The first heavy-hole miniband of a Ge/SiGe superlattice with three layers in 6.7 nm

At zero in-plane momentum, a heavy hole's envelope u(z) has H = −(d/dz) p (d/dz) + V, with p = (38.1/m) meV nm² for a relative mass m. These model layers repeat without end:

layer | material | d (nm) | V (meV) | m
1 | Si0.3Ge0.7 | 1.2 | 210 | 0.22
2 | Ge | 3.5 | 0 | 0.2
3 | Si0.15Ge0.85 | 2 | 100 | 0.21

Enclose miniband 1 for all Bloch vectors, in meV.

All bounds are rounded outwards (lower ones down, upper ones up). Widths, gaps and percentages come from the printed bounds.

A free (Neumann) cut lets u jump, so it can only lower the levels. A hard (Dirichlet) one forces u = 0, and can only raise them. Neither leaves any dependence on the Bloch vector. Cutting all three interfaces leaves boxes with levels V + p(jπ/d)², from j = 0 if free and j = 1 if hard. Here p ≈ 173.2, 190.5, 181.43 and pπ²/d² ≈ 1187, 153.5, 447.7. Rounded outwards, the free levels start 0, 100 and the hard ones 154, 548.

Each level is certified by a count. A layer's solution with end values u and w gives ⟨H − E⟩ = a(u² + w²) − 2buw, where q = √(|E − V|/p), a = pq cot qd and b = pq/sin qd (hyperbolic if E < V). Adding these forms gives an exact Schur complement, a cyclic matrix in which neighbouring interfaces couple by −b (the last by +b if u is antiperiodic). So the levels below E number Σ ⌊qd/π⌋, over layers with E > V, plus that matrix's negative pivots (Wittrick–Williams).

By Floquet theory the bottom of miniband 1 is the first periodic level. At E = 45.2, with p and q unrounded in the later columns:

layer | E − V | q | qd | a | b
1 | −164.8 | 0.9755 | 1.171 | 204.91 | 115.96
2 | 45.2 | 0.4871 | 1.705 | −12.52 | 93.63
3 | −54.8 | 0.5496 | 1.099 | 124.61 | 74.73

From the interface before layer 1, the diagonal is 329.52, 192.39, 112.09 and the corner entry −74.73. These rounded entries have pivots 330, 152, 0.26, of the same signs as the exact ones, so the count is 0 + 0 = 0 and the bottom is above 45.2.

The top of miniband 1 is the first antiperiodic level. At E = 57.9:

layer | E − V | q | qd | a | b
1 | −152.1 | 0.9372 | 1.125 | 200.58 | 117.86
2 | 57.9 | 0.5513 | 1.930 | −39.38 | 112.17
3 | −42.1 | 0.4817 | 0.963 | 117.18 | 78.06

From the interface before layer 1, the diagonal is 317.76, 161.20, 77.80 and the corner entry 78.06. These rounded entries have pivots 318, 117, −0.32, of the same signs as the exact ones, so the count is 0 + 1 = 1 and the top is below 57.9.

Bisecting on the same count gives the levels for each choice of cut:

cut at | bottom ≥ | top ≤ | excess over the last row's width | time
every interface | 0 | 154 | 1119% | –
middle of layer 1 only | 41.8 | 61.7 | 58% | 56 ms on average
middle of layer 2 only | 42.9 | 138.2 | 655% | –
middle of layer 3 only | 40.2 | 63.9 | 88% | –
no cut | 45.23 | 57.86 | – | 39 ms

The free cut in layer 1 loses about 3.4 at the bottom. Adding γu² just after it and subtracting γu² just before it changes nothing in the uncut crystal, but makes the bound 44.31 at γ = 35, 45.23 at γ = 71 and 33.65 at γ = 140 meV nm. These γ are chosen from the uncut crystal's edge state, as about half, once and twice its p(du/dz)/u ≈ 70.8 there.

With no cut, the bottom is also at most 45.24 and the top at least 57.85, so the width lies in [12.61, 12.63]. Miniband 2 starts in [143.42, 143.43], so the gap above lies in [85.56, 85.58].